Bosons at fillings 2/3, 2 and 6 of the lowest Landau level, above a metal gate and a contact force

Spinless bosons on the infinite plane are confined to the lowest Landau level, with ν particles per flux quantum. Lengths are in magnetic lengths. A metal plane at distance 8 gives each charge an opposite image. The pair potential is v(r) = 0.5 × (1/r − 1/√(r² + 256)), with transform v̂(k) = 0.5 × 2π(1 − exp(−16k))/k. A contact force adds the pseudopotential V₀ = 1. We bound ε, the least interaction energy per particle less the uniform mean field, in this projected model.

Bounds are rounded outwards: lower ones and their terms down, and upper ones (the trial states' energies) up. Gaps and percentages come from the printed numbers.

The guiding centres Rⱼ have a structure factor s = ⟨|Σⱼ exp(ik·Rⱼ)|²⟩/N ≥ 0, averaged over angles and without the mean density's peak. Write x = k² and [f] = ∫s f exp(−x/2) dx. A particle has on average aₘ = 2ν − 2(−1)ᵐ + [Lₘ] ≥ 0 partners of relative angular momentum m, with Laguerre's Lₘ(x). The statistics make aₘ = 0 for odd m. With U = 1 + v̂/(4π), ε = ε₀ + [U]/2, where ε₀ = −½∫U exp(−x/2) dx = −1.298, rounded down. Since s ≥ 0, any W ≤ U has [W] ≤ [U]. A certificate is a W whose moment the constraints bound from below. Interval arithmetic proves each inequality for all x > 0.

ν = 2/3.
W = 1.15L₀ + 0.01L₁ = 1.16 − 0.01x ≤ U

x | 0.5 | 1 | 2 | 4 | 6 | 10 | 15
U | 1.354 | 1.250 | 1.177 | 1.125 | 1.102 | 1.079 | 1.065
W | 1.155 | 1.150 | 1.140 | 1.120 | 1.100 | 1.060 | 1.010

So [W] = 2.28 − 2.32ν + 1.15a₀, and ε ≥ −1.298 + 0.366 = −0.932.

ν = 2.
W = −0.196L₁ + 0.025L₃ = −0.171 + 0.121x + 0.075x²/2 − 0.025x³/6 ≤ U

x | 0.5 | 1 | 2 | 4 | 7.4 | 10 | 15
U | 1.354 | 1.250 | 1.177 | 1.125 | 1.092 | 1.079 | 1.065
W | −0.102 | −0.017 | 0.188 | 0.646 | 1.089 | 0.622 | −3.981

So [W] = 0.342 + 0.342ν, and ε ≥ −1.298 + 0.513 = −0.785.

ν = 6. Use the same certificate.

So [W] = 0.342 + 0.342ν, and ε ≥ −1.298 + 1.197 = −0.101.

From above, a condensate with one vortex in each cell of area 2π has ε = νΣU(G²) exp(−G²/2), over nonzero reciprocal vectors. The triangular lattice's first shells, of six each, have G² = 4π/√3 times 1, 3 and 4, where U = 1.093, 1.054 and 1.046. The table sums all shells, unrounded.

State | ν = 2/3 | ν = 2 | ν = 6
triangular vortex lattice | 0.12 | 0.35 | 1.05
square vortex lattice | 0.14 | 0.40 | 1.19

Optimized lower bounds follow, first from the pair constraints up to a given m, and last with one group of them left out.

Constraints | ν = 2/3 | ν = 2 | ν = 6 | Time
s ≥ 0 alone | −1.30 | −1.30 | −1.30 | –
m ≤ 1 | −0.94 | −1.30 | −1.30 | 0.02 s
m ≤ 3 | −0.94 | −0.79 | −0.10 | 0.03 s
m ≤ 5 | −0.93 | −0.75 | −0.06 | 0.03 s
m ≤ 7 | −0.93 | −0.75 | −0.06 | 0.04 s
m ≤ 11 | −0.93 | −0.74 | −0.05 | 0.06 s
m ≤ 15 | −0.93 | −0.74 | −0.04 | 0.07 s
m ≤ 19 | −0.93 | −0.74 | −0.04 | 0.08 s
m ≤ 19 without the statistics' zeros | −0.94 | −1.30 | −1.30 | –
m ≤ 19 without aₘ ≥ 0 | −1.01 | −0.78 | −0.08 | –

With gaps relative to |ε₀|:
At ν = 2/3, −0.93 ≤ ε ≤ 0.12 (81%).
At ν = 2, −0.74 ≤ ε ≤ 0.35 (84%).
At ν = 6, −0.04 ≤ ε ≤ 1.05 (84%).

The first amplitudes at the relaxations' optima are uncertified, and 0 means under 0.0005.

m | 0 | 2 | 4 | 6
pseudopotential Vₘ | 1.41 | 0.136 | 0.0911 | 0.0703
ν = 2/3: aₘ with pair constraints | 0 | 4.84 | 1.55 | 0
in the best trial state | 1.55 | 4.09 | 0 | 5.71
ν = 2: aₘ with pair constraints | 3.03 | 13.55 | 0 | 12.36
in the best trial state | 4.64 | 12.26 | 0 | 17.14
ν = 6: aₘ with pair constraints | 12.30 | 38.12 | 0 | 46.07
in the best trial state | 13.92 | 36.79 | 0 | 51.43